Magnetization steps of spins 1/2 on a cuboctahedron

All 12 sites have spin s = 1/2. H = Σ J Sᵢ·Sⱼ over 24 bonds:
J = 1 on the path 1–2–…–12, 1–3, 1–6, 1–7, 2–8, 2–9, 3–5, 4–9, 4–10, 5–11, 6–11, 7–12, 8–12, 10–12
Bound the lowest energy E(S) of each total spin. With M the total Sᶻ, which M are provably the ground state's in H − hM?

Bounds on E(S) are rounded outwards (lower ones down, upper ones up). Gaps, steps and percentages come from the printed numbers.

The polarized state has E(6) = 24×0.25 = 6. A magnon Σ uᵢS⁻ᵢ lowers this by ε if εuᵢ = Σⱼ J sⱼ(uᵢ − uⱼ). Here Σⱼ J sⱼ is 2 on every site, which leads to ε(ε − 1)³(ε − 2)³(ε − 3)⁵ = 0. The largest ε is 3 (5-fold). Magnons are bosons whose hard cores and SᶻSᶻ repulsion (J > 0) only raise the energy, so E(6 − k) ≥ 6 − 3k, and ε is the saturation field. A mode with this ε has u = 1 on {1,8} and −1 on {2,7}, and 0 elsewhere. Another lives on {4,5,10,11}. No bond joins these sets, so the bound is attained for k ≤ 2, and M jumps by at least 2 at h = 3.

For S = 3, split H − 3M into solvable pieces and their symmetry images, whose minima add up to a lower bound. S(A) sums the spins on the sites A. M′ is a piece's own M:
  0.5 S(1,2,3)² − 1.5M′ is least at spin 1/2: 0.5×0.75 − 1.5×(1/2) = −0.375 [8 images]
The pieces' fields total 2×1.5 = 3 on every site. Subtract the squares' s(s+1) terms, 9. The sum is −8×0.375 − 9 = −12, so at M = S, E(S) ≥ −12 + 3S.

A moment bound minimizes ⟨H⟩ requiring only ⟨O†O⟩ ≥ 0 for spin polynomials O of a given degree (at degree 3, scalars and vectors on connected sites), and that S² acts as S(S+1) in the moments used. From degree 2 it also uses two facts about a sector's lowest state: ⟨[H, Sᵢ·Sⱼ×Sₖ]⟩ = 0, and ⟨[O, [H, O]]⟩ ≥ 0 for O = Σ c Sᵢ·Sⱼ. At S = 3 the sizes are 4 (<0.1 s), 51 (<0.1 s) and 256 (0.2 s) moments. Certified bounds on E(S), with the pieces retuned for each S:
S | multiplets | magnons ≥ | pieces ≥ | degree 1 ≥ | degree 2 ≥ | degree 3 ≥ | trial ≤
5 | 11 | 3.000 | 3.000 | −1.501 | 2.689 | 2.997 | 3.000
4 | 54 | 0.000 | 0.000 | −4.001 | −0.378 | −0.062 | 0.000
3 | 154 | −3.000 | −3.000 | −6.001 | −2.845 | −2.714 | −2.631
2 | 275 | −6.000 | −6.000 | −7.501 | −4.634 | −4.476 | −4.368
1 | 297 | −9.000 | −6.000 | −8.501 | −5.531 | −5.294 | −5.062
0 | 132 | −12.000 | −6.000 | −9.001 | −5.816 | −5.569 | −5.444

Relative to the spectrum's width, about 6 + 5.444 = 11.444, the worst gaps to the trial energies are 57% for magnons (at S = 0), 14% for pieces (at S = 2), 39% for degree 1 (at S = 5), 4.1% for degree 2 (at S = 1) and 2.0% for degree 3 (at S = 1).

M = S is lowest wherever its trial energy − hS is below the lower bound − hS′ of every other spin S′. That proves these steps below saturation:
  M = 0 between h = 0 and −5.294 + 5.444 = 0.15
  M = 1 between h = −5.062 + 5.569 = 0.507 and −4.476 + 5.062 = 0.586
  M = 2 between h = −4.368 + 5.294 = 0.926 and −2.714 + 4.368 = 1.654
  M = 3 between h = −2.631 + 4.476 = 1.845 and 0 + 2.631 = 2.631
  M = 4 between h = 0 + 2.714 = 2.714 and 3 + 0 = 3
The widest of these, at 1/2 of the full M, spans 26% of the saturation field.